A copper complex with 15 nuclei, in a field

An electron spin 1/2 has H = 700 Sᶻ + Σ A S·I (model values, MHz) with 1 × ⁶³Cu (I = 3/2, A = 60), 8 × ¹H (I = 1/2, A = 50), 1 × ³⁵Cl (I = 3/2, A = 24), 2 × ³¹P (I = 1/2, A = 6), 1 × ¹H (I = 1/2, A = 5) and 2 × ³¹P (I = 1/2, A = 1). Bound the lowest energy E at M = Sᶻ + Σ Iᶻ = −4, 0 and 3.

Bounds are rounded outwards (lower ones down, upper ones up), and the pieces' minima and the coefficients in Hψ/ψ are rounded down. Gains and percentages come from the printed bounds.

A star of bonds has no sign problem, so by Perron–Frobenius each group's total spin K is maximal in the lowest state, K = (3/2, 4, 3/2, 1, 1/2, 1). Give each a piece A S·K + βSᶻ − μm, with m = Sᶻ + Kᶻ. These sum to H − μM if Σβ = 700 + 5μ, and then E ≥ μM + the sum of their minima. Their lower Breit–Rabi levels are −A/4 − μm − ½√(A²(K+½)² + 2Aβm + β²), or AK/2 ± β/2 − μm in the stretched states m = ±(K+½). With μ = 0, β = (272, 276, 108, 24, 16, 4) gives E ≥ −188.943 − 248.827 − 75.196 − 15.651 − 9.632 − 2.609 = −540.858 at every M.

Barta's bound is E ≥ min Hψ/ψ for any ψ > 0, with the off-diagonal elements made negative. View a group as 2K qubits with n up, and take ψ = Π zⁿ. To the diagonal energy, flip-flops add −Σ|A|z(2K − n)/2 with the electron up, and −Σ|A|n/(2z) with it down.

M = −4. The basis state Sᶻ = −1/2, Kᶻ = (3/2, −1, −3/2, −1, −1/2, −1) gives E ≤ −(700 + 60×3/2 − 50×1 − 24×3/2 − 6×1 − 5×1/2 − 1×1)/2 = −347.25. With μ = −24 the minima are:
  A = 60, β = 199, at m = 0: −15 − ½√(120² + 199²) ≥ −131.191
  A = 50, β = 394, at m = −1/2: −12.5 − 12 − ½√(225² − 19700 + 394²) ≥ −240.232
  A = 24, β = 48, at m = −2 (stretched): 18 − 24 − 48 ≥ −54.000
  A = 6, β = −17, at m = −3/2 (stretched): 3 + 8.5 − 36 ≥ −24.500
  A = 5, β = −21, at m = −1 (stretched): 1.25 + 10.5 − 24 ≥ −12.250
  A = 1, β = −23, at m = −1/2: −0.25 − 12 − ½√(1.5² + 23 + 23²) ≥ −24.022
So E ≥ −131.191 − 240.232 − 54.000 − 24.500 − 12.250 − 24.022 + 96 = −390.195. With z = (2.8, 1.7, 0.44, 1, 1, 1), Hψ/ψ is at least:
  electron up, Σn = 5: −435.09 + 114n₁ + 67.5n₂ + 17.28n₃ + 6n₄ + 5n₅ + n₆, least at (0, 0, 0, 2, 1, 2): −416.09
  electron down, Σn = 6: −182.25 − 40.715n₁ − 39.706n₂ − 39.273n₃ − 6n₄ − 5n₅ − n₆, least at (3, 3, 0, 0, 0, 0): −423.513
So E ≥ −423.513 by Barta. Diagonalizing 341 states certifies [−379.315, −379.314], with ⟨Kᶻ⟩ ≈ (0.54, −0.20, −1.40, −1.00, −0.50, −1.00).

M = 0. The basis state Sᶻ = −1/2, Kᶻ = (3/2, 3, −3/2, −1, −1/2, −1) gives E ≤ −(700 + 60×3/2 + 50×3 − 24×3/2 − 6×1 − 5×1/2 − 1×1)/2 = −447.25. With μ = −18.2 the minima are:
  A = 60, β = 189, at m = 1: −15 + 18.2 − ½√(120² + 22680 + 189²) ≥ −131.709
  A = 50, β = 376, at m = 3/2: −12.5 + 27.3 − ½√(225² + 56400 + 376²) ≥ −234.400
  A = 24, β = 87, at m = −1: −6 − 18.2 − ½√(48² − 4176 + 87²) ≥ −61.940
  A = 6, β = −11, at m = −3/2 (stretched): 3 + 5.5 − 27.3 ≥ −18.800
  A = 5, β = −15, at m = −1 (stretched): 1.25 + 7.5 − 18.2 ≥ −9.450
  A = 1, β = −17, at m = −3/2 (stretched): 0.5 + 8.5 − 27.3 ≥ −18.300
So E ≥ −131.709 − 234.400 − 61.940 − 18.800 − 9.450 − 18.300 = −474.599. With z = (2.98, 2.98, 1, 1, 1, 1), Hψ/ψ is at least:
  electron up, Σn = 9: −727.45 + 119.4n₁ + 99.5n₂ + 24n₃ + 6n₄ + 5n₅ + n₆, least at (0, 1, 3, 2, 1, 2): −536.95
  electron down, Σn = 10: −182.25 − 40.068n₁ − 33.39n₂ − 24n₃ − 6n₄ − 5n₅ − n₆, least at (3, 7, 0, 0, 0, 0): −536.184
So E ≥ −536.95 by Barta. Diagonalizing 562 states certifies [−462.931, −462.930], with ⟨Kᶻ⟩ ≈ (1.31, 3.05, −1.38, −1.00, −0.50, −1.00).

M = 3. The basis state Sᶻ = −1/2, Kᶻ = (3/2, 4, 1/2, −1, −1/2, −1) gives E ≤ −(700 + 60×3/2 + 50×4 + 24×1/2 − 6×1 − 5×1/2 − 1×1)/2 = −496.25. With μ = −11 the minima are:
  A = 60, β = 259.56, at m = 1: −15 + 11 − ½√(120² + 31147.2 + 259.56²) ≥ −172.017
  A = 50, β = 258.66, at m = 7/2: −12.5 + 38.5 − ½√(225² + 90531 + 258.66²) ≥ −202.069
  A = 24, β = 147.24, at m = 0: −6 − ½√(48² + 147.24²) ≥ −83.434
  A = 6, β = −2.75, at m = −3/2 (stretched): 3 + 1.375 − 16.5 ≥ −12.125
  A = 5, β = −7.76, at m = −1 (stretched): 1.25 + 3.88 − 11 ≥ −5.870
  A = 1, β = −9.95, at m = −3/2 (stretched): 0.5 + 4.975 − 16.5 ≥ −11.025
So E ≥ −172.017 − 202.069 − 83.434 − 12.125 − 5.870 − 11.025 − 33 = −519.54. With z = (4.13, 5.15, 11.8, 1, 1, 1), Hψ/ψ is at least:
  electron up, Σn = 12: −1653.75 + 153.9n₁ + 153.75n₂ + 153.6n₃ + 6n₄ + 5n₅ + n₆, least at (0, 4, 3, 2, 1, 2): −558.95
  electron down, Σn = 13: −182.25 − 37.264n₁ − 29.855n₂ − 13.017n₃ − 6n₄ − 5n₅ − n₆, least at (3, 8, 2, 0, 0, 0): −558.916
So E ≥ −558.95 by Barta. Diagonalizing 437 states certifies [−505.1713, −505.1712], with ⟨Kᶻ⟩ ≈ (1.49, 3.95, 0.55, −1.00, −0.50, −1.00).

Each bound's distance from the upper end of E's enclosure, relative to that end's gain below the basis state. The last two bounds optimize a log ψ that is quadratic in the n's:
M | gain | pieces | Barta | quadratic, lower | quadratic, upper
−4 | 32.064 | 34% | 138% | −379.65 (1.0%) | −379.311 (<0.01%)
0 | 15.68 | 74% | 472% | −463.66 (4.7%) | −462.917 (0.083%)
3 | 8.9212 | 161% | 603% | −507.90 (31%) | −505.1702 (0.011%)